A particle in a heptomino

A B ·
C D E
F G ·

A to G are unit squares. Bound the lowest eigenvalue λ of the continuum −∇² in the lettered region, with ψ = 0 on its walls. How much does λ rise when one square is removed?

Bounds, including those on each rise, are rounded outwards (lower ones down, upper ones up). Gaps and rises come from the printed bounds.

Enlarging the region lowers λ, so the enclosing 3×3 box gives λ ≥ π²(1/9 + 1/9) ≥ 2.193. Rounding it into a disc of the same area 7 also lowers it (Faber–Krahn), so λ ≥ 2.4048²π/7 ≥ 2.595. Along a wall-to-wall chord of length ℓ, the kinetic energy is at least π²/ℓ² per unit probability. Summed over the axis-parallel chords through a point, 1/ℓ² is 1/9 + 1/9 = 2/9 in C and D; 1/9 + 1/4 = 13/36 in A, B, F and G; 1/9 + 1 = 10/9 in E. So λ ≥ 2π²/9 ≥ 2.193.

The inscribed 2×3 rectangle ABCDFG gives λ ≤ 13π²/36 ≤ 3.565. A better trial state mixes the normalized ground states of two rectangles, each extended by zero: u₁ on ABCDFG (2×3, level 3.565) and u₂ on CDE (3×1, level 10.97). Where they overlap, (∫uᵢuⱼ, ∫∇uᵢ·∇uⱼ) is (0.580, 1.28) for u₁u₂. These are rounded to the safe side, and ψ = 10u₁ + u₂ has ∫ψ² ≥ 112.6 and ∫|∇ψ|² ≤ 393.07, so λ ≤ 3.491.

Hersch's method gives each shared edge its own number p, and adds p∫ψ² over that edge to the energy on one side and −p∫ψ² on the other, which changes nothing in total. Each square then separates into intervals with these Robin coefficients at their ends (∞ at walls), and λ is at least the lowest square's level. The table gives each interval's two coefficients and its ground state, with rounded constants and coordinates measured within the square, and adds up the exact levels, each rounded down.

square | x ends: ground state | y ends: ground state | level ≥
A | (∞, −0.2): sin(1.43x) | (−0.6, ∞): sin(1.05(1−y)) | 2.05 + 1.10 = 3.15
B | (0.2, ∞): sin(1.69(1−x)) | (−0.9, ∞): sin(0.542(1−y)) | 2.85 + 0.29 = 3.14
C | (∞, −0.2): sin(1.43x) | (0.6, 0.6): cos(1.04y − 0.52) | 2.05 + 1.08 = 3.13
D | (0.2, 2.6): sin(1.27(1−x) + 0.45) | (0.9, 0.9): cos(1.25y − 0.62) | 1.61 + 1.55 = 3.16
E | (−2.6, ∞): sinh(2.57(1−x)) | (∞, ∞): sin(πy) | −6.61 + 9.86 = 3.25
F | (∞, −0.2): sin(1.43x) | (∞, −0.6): sin(1.05y) | 2.05 + 1.10 = 3.15
G | (0.2, ∞): sin(1.69(1−x)) | (∞, −0.9): sin(0.542y) | 2.85 + 0.29 = 3.14

Hence λ ≥ 3.13, set by C. Subdividing tightens this. Each row below uses the optimal p on its grid for the lower bound, and Rayleigh–Ritz with piecewise biquadratic functions for the upper one. Graded parts grow as 1:3:5:… from both ends.

parts per side | numbers p | functions | lower | upper | gap/upper | time
1 | 8 | 17 | 3.16 | 3.33 | 5.1% | 5 ms
2 equal | 44 | 89 | 3.19 | 3.30 | 3.3% | 8 ms
4 equal | 200 | 401 | 3.233 | 3.284 | 1.6% | 20 ms
8 equal | 848 | 1697 | 3.256 | 3.280 | 0.73% | 70 ms
8 graded | 848 | 1697 | 3.267 | 3.278 | 0.34% | 80 ms
16 graded | 3488 | 6977 | 3.2741 | 3.2772 | 0.095% | 0.3 s

The certificate's 3.13 closes 78% of the gap between Faber–Krahn's 2.595 and the upper bound 3.2772.

Removing a square can only raise λ. The same method encloses the new level, here for four of the squares, favouring the well-occupied ones, beside the (uncertified) probability that each held before. Rises are measured from [3.2741, 3.2772].

removed | probability | lower | upper | rise
A | 8.4% | 4.323 | 4.336 | 31% to 33%
B | 9.7% | 4.484 | 4.492 | 36% to 38%
C | 27% | 7.457 | 7.503 | 127% to 130%
D, which cuts off E | 36% | 9.014 | 9.044 | 175% to 177%